BHe⁶⁺ at a bond length of 5, 5gδ state: a lower bound for an excited state, by cutting at its nodes

An electron moves around two fixed nuclei on the z axis: A, of charge 5, at z = −2.5, and B, of charge 2, at z = 2.5. The boron nucleus is A, not B. The electron's distances are a from A and b from B. In atomic units, without the constant Coulomb energy between A and B,
  H = −∇²/2 + V, with V = −5/a − 2/b.
Use the prolate spheroidal coordinates λ = (a + b)/5 and μ = (a − b)/5, and let p = λ² − μ², so that λ ≥ 1, −1 ≤ μ ≤ 1 and V = 6μ/(5p) − 14λ/(5p). The eigenfunctions with angular momentum 2 about the axis can be taken to be (x + iy)² times a function of λ times a function of μ. E is the energy of the one with no nodes in λ and two nodes in μ, named here by its united-atom limit. Numerically, E ≈ −0.966223 (computed). The task is to prove E ≥ −0.967 without a basis set.

With the factor (x + iy)² taken out, 12.5p(H + 0.967) acts as the sum of
  L = −(λ² − 1)∂²/∂λ² − 6λ∂/∂λ + 12.0875λ² − 35λ and
  M = −(1 − μ²)∂²/∂μ² + 6μ∂/∂μ + 15μ − 12.0875μ².
Let F be L's eigenvalue with no nodes, and G be M's with two nodes. If −0.967 is replaced by a higher energy, F + G falls, because p > 0, and it vanishes at E. So the claim is that F + G ≥ 0. Numerically F ≈ −10.0603 and G ≈ 10.0851, so the two lower bounds can afford to lose 0.0248 between them.

To bound an eigenvalue with n nodes, cut the range at any n points. Vanishing there is n conditions, so by the min–max principle the eigenvalue is at least the lowest of the pieces' own lowest eigenvalues, for functions that vanish at the cuts. Nothing is lost if the cuts are at the true nodes. By Barta's inequality, a piece's lowest eigenvalue is at least the infimum of w = Lφ/φ, or Mφ/φ, for any smooth φ that is positive inside it. Take φ to be exp(−S) times a factor that vanishes at the cuts, with separate coefficients in S on each piece. Each round works on one variable, and first tries moving its cuts, if any are free to move. If there are none, or that wins back too little of the loss, it adds a term instead. The terms to try are drawn at random from a short list, with some constants sized from the computed mean of λ. They are judged by the total over the pieces, since moving the cuts can share out a gain. Optimized values are only computed. The losses come from the printed numbers, as does the final percentage, which is rounded up.

λ needs no cut.
On λ ≥ 1, with φ = exp(−αλ),
  w = −α²(λ² − 1) + (6α − 35)λ + 12.0875λ².
The best choice is α ≈ 2.54, for which inf w ≈ −10.87.

First cut μ at the nodes of the united atom's spherical harmonic, μ = −0.38 and 0.38. With only μ in S, some piece has no bound (computed), so include μ² too.
On −1 ≤ μ ≤ −0.38, with φ = (−0.38 − μ) exp(−αμ − βμ²),
  w = 2β(1 − μ²) + (15 − 6α)μ − (12β + 12.0875)μ² − 2α(1 − μ²)/(−0.38 − μ) − 6μ/(−0.38 − μ) − 4βμ(1 − μ²)/(−0.38 − μ) − (1 − μ²)(α + 2βμ)².
The best choice is α ≈ 0.693 and β ≈ −0.840, for which inf w ≈ −4.1.
On −0.38 ≤ μ ≤ 0.38, with φ = (0.38 + μ)(0.38 − μ) exp(−αμ − βμ²),
  w = 2β(1 − μ²) + (15 − 6α)μ − (12β + 12.0875)μ² − (14μ² − 2)/((0.38 + μ)(0.38 − μ)) − 4αμ(1 − μ²)/((0.38 + μ)(0.38 − μ)) − 8βμ²(1 − μ²)/((0.38 + μ)(0.38 − μ)) − (1 − μ²)(α + 2βμ)².
The best choice is α ≈ 0.326 and β ≈ −0.452, for which inf w ≈ 12.6.
On 0.38 ≤ μ ≤ 1, with φ = (μ − 0.38) exp(−αμ − βμ²),
  w = 2β(1 − μ²) + (15 − 6α)μ − (12β + 12.0875)μ² + 2α(1 − μ²)/(μ − 0.38) + 6μ/(μ − 0.38) + 4βμ(1 − μ²)/(μ − 0.38) − (1 − μ²)(α + 2βμ)².
The best choice is α ≈ −1.05 and β ≈ 0.057, for which inf w ≈ 18.2.

Round 1. The bounds lose 0.81 on F and 14 on G, so work on G. The lowest piece is −1 ≤ μ ≤ −0.38. A piece's level rises as it shrinks, so adjust the cuts numerically, towards equal bounds. Rounded, the new cuts are at μ = −0.662 and −0.0001, and inf w on the pieces is 9.882, 9.885 and 9.885.

Round 2. The bounds lose 0.81 on F and 0.20 on G, so work on F. The best S is about 2.54λ, for which w is −8.46, −10.17, −9.74, 17.59 and 175.27 at λ = 1.1, 1.4, 2.2, 4 and 7.5. Try another term in S:
  term | inf w
  λ³ | not tried, as it would send w to −∞ for large λ
  ln(λ) | −10.164
  1/(1 + λ) | −10.123
  ln(1 + λ) | −10.200
Keep 1/(1 + λ), so that S = αλ + β/(1 + λ).

Round 3. The bounds lose 0.063 on F and 0.20 on G, so work on G. An attempt to move the cuts gains little. The piece whose bound is furthest below its own computed level is −0.0001 ≤ μ ≤ 1, where the best S is about 0.518μ − 0.34μ², for which w is 10359.05, 10.04, 9.94, 10.11 and 10.05 at μ = 0, 0.3, 0.5, 0.7 and 0.9. Try another term in S:
  term | inf w on each piece
  ln(1 + μ²) | 9.944, 9.964, 10.128
  μ⁶ | 9.937, 9.920, 10.046
  ln(2 + μ) | 9.938, 9.958, 10.140
  μ³ | 9.941, 9.973, 10.121
Keep ln(1 + μ²), whose unrounded total is as high as any, so that S = αμ + βμ² + γ ln(1 + μ²).

Round 4. The bounds lose 0.063 on F and 0.14 on G, so work on G. The lowest piece is −1 ≤ μ ≤ −0.662. A piece's level rises as it shrinks, so adjust the cuts numerically, towards equal bounds. Rounded, the new cuts are at μ = −0.6632 and −0.0045, and inf w on the pieces is 10.0651, 10.0597 and 10.0619.

Round 5. The bounds lose 0.063 on F and 0.025 on G, so work on F. The best S is about 3.0817λ + 3.8/(1 + λ), for which w is −10.085, −10.067, −10.040, −4.122 and 47.470 at λ = 1.1, 1.4, 2.2, 4 and 7.5. Try another term in S:
  term | inf w
  1/(3 + λ) | −10.0628
  λ² | not tried, as it would send w to −∞ for large λ
  ln(3 + λ) | −10.0651
  ln(λ) | −10.0830
Keep 1/(3 + λ), so that S = αλ + β/(1 + λ) + γ/(3 + λ).

Round 6. The bounds lose 0.0025 on F and 0.025 on G, so work on G. An attempt to move the cuts gains little. The piece whose bound is furthest below its own computed level is −0.0045 ≤ μ ≤ 1, where the best S is about 0.1847μ − 0.493μ² + 0.58 ln(1 + μ²), for which w is 82.229, 10.065, 10.080, 10.062 and 10.129 at μ = 0, 0.3, 0.5, 0.7 and 0.9. Try another term in S:
  term | inf w on each piece
  ln(2 − μ) | 10.0664, 10.0697, 10.0682
  μ³ | 10.0664, 10.0687, 10.0654
  ln(2 + μ) | 10.0662, 10.0621, 10.0872
  μ⁶ | 10.0663, 10.0649, 10.0682
Keep ln(2 + μ), which has the highest total, so that S = αμ + βμ² + γ ln(1 + μ²) + δ ln(2 + μ).

Round 7. The bounds lose 0.0025 on F and 0.023 on G, so work on G. The lowest piece is −0.6632 ≤ μ ≤ −0.0045. A piece's level rises as it shrinks, so adjust the cuts numerically, towards equal bounds. Rounded, the new cuts are at μ = −0.66332 and −0.00509, and inf w on the pieces is 10.0784, 10.0785 and 10.0784.

The bounds are now about −10.0628 and 10.0784, whose sum is safely positive. So it is enough to prove F ≥ −10.07 and G ≥ 10.07. On each piece, try subsets of the terms, and keep the fewest that leave room for rounding. Round their coefficients one at a time, optimizing the rest again. With these rounded coefficients, each piece's inequality is one for a polynomial on an interval, and is proved by Bernstein subdivision:
  λ ≥ 1: φ = exp(−S) with S = 3.294λ + 2.34/(1 + λ) + 9/(3 + λ) gives w ≥ −10.07
  −1 ≤ μ ≤ −0.66332: φ = (−0.66332 − μ) exp(−S) with S = 6.154μ + 2.4 ln(1 + μ²) − 0.53 ln(2 + μ) gives w ≥ 10.07
  −0.66332 ≤ μ ≤ −0.00509: φ = (0.66332 + μ)(−0.00509 − μ) exp(−S) with S = 1.115μ − 0.325 ln(1 + μ²) + 0.83 ln(2 + μ) gives w ≥ 10.07
  −0.00509 ≤ μ ≤ 1: φ = (0.00509 + μ) exp(−S) with S = 13.53μ − 2.06μ² − 0.65 ln(1 + μ²) − 27 ln(2 + μ) gives w ≥ 10.07
Hence F + G ≥ 0, and E ≥ −0.967, which is within 0.081% of the computed E.